Weighted clusters for the spin-1/2 Heisenberg model on the triangle-decorated square lattice, J = (1, 0.3)

Spins 1/2 sit on the infinite square lattice with an extra site joined to both ends of every bond. Its 2D cell has three sites (A, B1, B2), and A(1,0) is A shifted by (1,0) cells. Each cell's six bonds form two symmetry classes:
class 1, J₁ = 1: A–A(1,0), A–A(0,1) (original bonds, making a connected net)
class 2, J₂ = 0.3: A–B1, A–B1(0,1), A–B2, A–B2(1,0) (making a connected net)
H = Σ J Sᵢ·Sⱼ counts each bond once, with ħ = 1. Bound the ground-state energy per site, e.

Bounds are rounded outwards (lower ones down, upper ones up). Unless stated otherwise, gaps and percentages come from the printed numbers.

Let c₁, c₂ be the means of ⟨S·S⟩ over each class. Then e = (2/3)c₁ + 0.4 c₂. Adding angular momenta shows 4c₁ ≥ −3/2 on a four-arm star (A, A(1,0), A(−1,0), A(0,1), A(0,−1)) and c₁ + 2c₂ ≥ −3/4 on a triangle (A, B1, A(0,−1)). Multiplying by 7/60 and 0.2 and summing gives e ≥ −0.3250.

Any state bounds e from above. These repeat a unit along the given cell vectors, perhaps with commuting or disjoint gates on top, so that interval arithmetic can evaluate them on the infinite lattice.
optimized unit | repeated by | e ≤
six unentangled spins | (1,1) (1,−1) | −0.1741
six spins with 12 commuting gates exp(−iθSᶻSᶻ), one a bond, in local axes | (1,1) (1,−1) | −0.2218
one 16-site and eight 1-site clusters | (2,2) (2,−2) | −0.2092
one 12-site cluster joined by one 4-site gate | (2,0) (0,2) | −0.2283

For Anderson's cluster bound, spread one cell's total couplings, 2 for c₁ and 1.2 for c₂, over the matching terms in a cluster, to make an operator W. Averaged over its symmetry copies, ⟨W⟩ = 3e in the ground state, so e ≥ λ/3 for its lowest eigenvalue λ. The weights can be tuned, and other terms added with weights that cancel over equivalent places, since neither changes that average. These are six of 50 clusters tried with tuned weights, each the best trade-off of bound and simplicity in its size range, except III, picked as a weaker contrast:
I, a class-2 bond with three of its seven neighbours: A, B1, A(0,−1), A(1,0), A(−1,0)
II, a class-2 bond with six of its seven neighbours: A, B1, A(0,−1), A(0,1), B2, B2(1,0), A(1,0), A(−1,0)
III, a class-1 square with four of its 20 neighbours: A, A(1,0), A(1,1), A(0,1), B1(0,1), B2(1,0), B1(1,1), B2(1,1)
IV, A with its eight neighbours and two further sites: A, B2, A(−1,0), B2(1,0), A(1,0), B1, B1(0,1), A(0,1), A(0,−1), A(−1,1), A(−1,−1)
V, A with its eight neighbours and four further sites: A, B1, B2, B1(0,1), B2(1,0), A(1,0), A(−1,0), A(0,1), A(0,−1), A(1,1), A(1,−1), A(−1,1), A(−1,−1)
VI, a class-1 square with twelve of its 20 neighbours: A, A(1,0), A(1,1), A(0,1), B1(0,1), B2(1,0), B1(1,1), B2(1,1), A(−1,0), A(0,−1), A(2,0), A(1,−1), A(−1,1), A(0,2), A(2,1), A(1,2)

The table has certified lower bounds on e, with the number of free weights in brackets. The gap is from a row's best bound to the best trial state's energy, relative to that energy's magnitude, 0.2283.
cluster | sites | bonds by class | equal weights | tuned weights | added pair terms | added four-site terms | gap | seconds
I | 5 | 3+2 | −0.3726 | −0.3081 (2) | none free | none free | 35% | <0.1
II | 8 | 4+6 | −0.3149 | −0.2666 (5) | −0.2657 (10) | −0.2653 (62) | 16% | 0.3
III | 8 | 4+8 | −0.3419 | none free | none free | none free | 50% | 0.1
IV | 11 | 8+8 | −0.3102 | −0.2630 (9) | −0.2623 (24) | not run | 15% | 0.9
V | 13 | 12+8 | −0.3032 | −0.2618 (2) | −0.2597 (5) | −0.2578 (29) | 13% | 6
VI | 16 | 16+8 | −0.3110 | −0.2630 (2) | −0.2566 (6) | not run | 12% | 23
On VI, tuned weights close 58% of the gap from −0.3110 and added pair terms 7.7%. The 5 sites of I beat the 8 of III by 0.0338.

Number the sites of V from 1 to 13. Each row's terms share its weight evenly.
for | terms | equal weight | mean in a ground state of that W | tuned weight
c₁ | 1–6, 1–7, 1–8, 1–9 | 2/3 | −0.057 | 1.83
c₁ | 6–10, 6–11, 7–12, 7–13, 8–10, 8–12, 9–11, 9–13 | 4/3 | −0.422 | 0.17
c₂ | 1–2, 1–3, 1–4, 1–5 | 0.6 | −0.308 | 0.74
c₂ | 2–9, 3–7, 4–8, 5–6 | 0.6 | −0.205 | 0.46
Equal weights let c₁ be −0.422 on 6–10 but −0.057 on the equivalent 1–6. Tuning gives these two terms the weights 0.021 and 0.46, and both means become −0.352 in a mixture of the tuned W's lowest states. For total Sᶻ = 1/2, 3/2, 5/2, 7/2, 9/2, W's lowest levels are −0.7852, −0.7852, −0.7852, −0.7600, −0.7264, and no other sector goes below the least of them. With these rounded weights, interval Cholesky factorization proves W ≥ −0.7852, so e ≥ −0.2618.

That optimum still tells apart operators that the lattice makes equivalent. Added terms equalize the sets (a), (b) and (c) in turn.
set | added terms | mean just before its turn | weight
(a) | S·S on 1–10, 1–11, 1–12, 1–13 | 0.202 | −0.345
(a) | S·S on 6–8, 6–9, 7–8, 7–9 | 0.230 | 0.345
(b) | S·S on 2–6, 2–7, 3–8, 3–9, 4–6, 4–7, 5–8, 5–9 | 0.046 | 0.098
(b) | S·S on 2–11, 2–13, 3–12, 3–13, 4–10, 4–12, 5–10, 5–11 | −0.017 | −0.098
(c) | S·S on 6–7, 8–9 | 0.228 | −0.088
(c) | S·S on 10–11, 10–12, 11–13, 12–13 | 0.240 | 0.088
The four earlier weights are now 1.864, 0.136, 0.813, 0.387. With this rounding, W ≥ −0.7791, so e ≥ −0.2597, a gain of 0.0021. With unrounded weights, the three steps bring 39%, 51% and 10% of the gain.

The best lower bound is the table's entry for VI with added pair terms, whose certificate isn't printed. So −0.2566 ≤ e ≤ −0.2283, which is 0.0542 to 0.0825 below the unentangled state's −0.1741. Diagonalizing 18 sites with periods (2,−2) (1,2) gives an uncertified −0.1967, which the upper bound rules out for the infinite lattice.
uncertified mean | optimum of cluster VI | best trial state | difference × coefficient in e
c₁ | −0.3248 | −0.3151 | 0.0065
c₂ | −0.1001 | −0.0457 | 0.0218
The last column adds up to 0.0283, which is cluster VI's gap.

Retuning cluster V, without added terms, at other values of J₂ gives these bounds, beside its uncertified means:
J₂ | e ≥ | c₁ | c₂
−0.3 | −0.2596 | −0.36 | 0.05
−0.1 | −0.2499 | −0.37 | 0.02
0.1 | −0.2500 | −0.37 | −0.02
0.5 | −0.2853 | −0.32 | −0.11
0.7 | −0.3211 | −0.24 | −0.17
1.1 | −0.4651 | 0.01 | −0.32
Used as a trial state at another J₂, the original ground state has energy e + ((4/3)c₂)(J₂ − 0.3), which can't be below that row's bound. Since e ≤ −0.2283, J₂ = 0.7 gives c₂ ≥ (−0.3211 + 0.2283)/(8/15) ≥ −0.174 and J₂ = −0.3 gives c₂ ≤ (−0.2596 + 0.2283)/(−0.8) ≤ 0.040.